Bound states of a network with six attractive vertices and four leads

The wires are AB, AC, BD, DG, EF, GH, GI of length 1; CH, DE, HJ of length 2. Half-infinite leads start at A (two of them), F and G. A continuous ψ has the energy ∫ψ′² + Σαψ(vertex)², with α = −1 at B, C, E, F, G and J; α = 0 at A, D, H and I. Count the levels λ = −κ² below the continuum, and bound them.

Bounds on λ and κ are rounded outwards (lower ones down, upper ones up), and for the supersolution κ coth κℓ is rounded down and κ/sinh κℓ up. Percentages and factors come from the printed bounds, and are rounded up.

For given vertex values, named after the vertices, the least energy is approached with ψ linear on the wires and nearly constant on the leads:

2A² + B² + C²/2 + 5D²/2 + E²/2 + 2G² + 2H² + I² − J²/2 − 2AB − 2AC − 2BD − CH − DE − 2DG − 2EF − 2GH − 2GI − HJ
= (I − G)² − (1/2)(J + H)² + 2(A − B/2 − C/2)² + (1/2)(B − C − 2D)² − (1/2)(C + 2D + H)² + (1/2)(E − D − 2F)² − 2(F + D/2)² + (5/2)(D − 2G/5 + 2H/5)² + (3/5)(G − H)² + 2H².

With three negative squares, there are exactly three negative levels.

Cutting every wire at its midpoint lowers all levels, and forcing ψ = 0 at a vertex's neighbours raises the lowest. Either way, each attractive vertex is left at the centre of a star, whose κ solves one equation.

vertex | cut star | pinned star
B | κ[2 tanh(κ/2)] = 1, κ ≤ 1.044 | unbound: Σ1/ℓ = 2 ≥ 1
C, E | κ[tanh(κ/2) + tanh(κ)] = 1, κ ≤ 0.888 | unbound: Σ1/ℓ = 3/2 ≥ 1
F | κ[1 + tanh(κ/2)] = 1, κ ≤ 0.739 | unbound: Σ1/ℓ = 1 ≥ 1
G | κ[1 + 3 tanh(κ/2)] = 1, κ ≤ 0.553 | unbound: Σ1/ℓ = 3 ≥ 1
J | κ[tanh(κ)] = 1, κ ≤ 1.2 | κ[coth(2κ)] = 1, κ ≥ 0.957

So −1.44 ≤ λ₁ ≤ −0.915.

For given vertex values, the least energy plus κ²∫ψ² is a quadratic form. Its matrix Q has the diagonal α + κ×(leads) + Σκ coth κℓ and the off-diagonals −κ/sinh κℓ. At κ = 0.99, (κ coth κℓ, κ/sinh κℓ) is (1.307, 0.854) for ℓ = 1; (1.028, 0.279) for ℓ = 2. Rounded down and applied to (1, 2, 2, 2, 2, 2, 2, 5, 2, 50), Q gives

A: 4.594×1 − 0.854×(2 + 2) = 1.178
B: 1.614×2 − 0.854×(1 + 2) = 0.666
C: 1.335×2 − 0.854×1 − 0.279×5 = 0.421
D: 3.642×2 − 0.854×(2 + 2) − 0.279×2 = 3.31
E: 1.335×2 − 0.279×2 − 0.854×2 = 0.404
F: 1.297×2 − 0.854×2 = 0.886
G: 3.911×2 − 0.854×(2 + 5 + 2) = 0.136
H: 3.363×5 − 0.279×(2 + 50) − 0.854×2 = 0.599
I: 1.307×2 − 0.854×2 = 0.906
J: 0.028×50 − 0.279×5 = 0.005

Such a positive vector with no negative row (a supersolution) makes Q positive semidefinite, so λ₁ ≥ −0.9801. In general Q has one negative pivot for each level below −κ². Take the pivots from A to J.

At κ = 0.987 they are 4.58, 1.45, 1.15, 3.13, 1.31, 0.734, 3.66, 3.09, 1.09, 0.00021, and at 0.986 the negative one is J's −0.00075, so −0.9742 ≤ λ₁ ≤ −0.9721.
At κ = 0.734 they are 3.81, 1.13, 0.727, 2.38, 0.936, 0.012, 1.36, 1.73, 0.246, −0.351, and at 0.733 the negative ones are I's −1.9 and J's −0.18, so −0.5388 ≤ λ₂ ≤ −0.5372.
At κ = 0.45 they are 3.03, 0.825, 0.271, 1.15, 0.527, −1.26, 1.94, 0.353, −0.785, 0.034, and at 0.449 the negative ones are F's −1.3, I's −0.92 and J's −0.00039, so −0.20250 ≤ λ₃ ≤ −0.20160.

Against those upper bounds, κ² of the deepest cut stars overstates the binding energies by at most 49%, a factor of 2.1 and a factor of 4.0, and the supersolution, with κ set just above the numerical ground state's, overstates the first by at most 0.83%.

With R the inverse of the zero-energy form's matrix, changing one α by −1/Rᵥᵥ makes that form singular, and a level passes through zero.

vertex | α | Rᵥᵥ | the count becomes
A | 0 | 1/6 | 4 for α < −6
B | −1 | 1/2 | 4 for α < −3
C | −1 | 7/6 | 4 for α < −13/7 ≈ −1.86
D | 0 | 2/3 | 4 for α < −3/2
E | −1 | 0 | 3 for every α
F | −1 | −1/3 | 2 for α ≥ 2
G | −1 | 13/6 | 4 for α < −19/13 ≈ −1.46
H | 0 | 1/2 | 4 for α < −2
I | 0 | 19/6 | 4 for α < −6/19 ≈ −0.316
J | −1 | −3/2 | 2 for α ≥ −1/3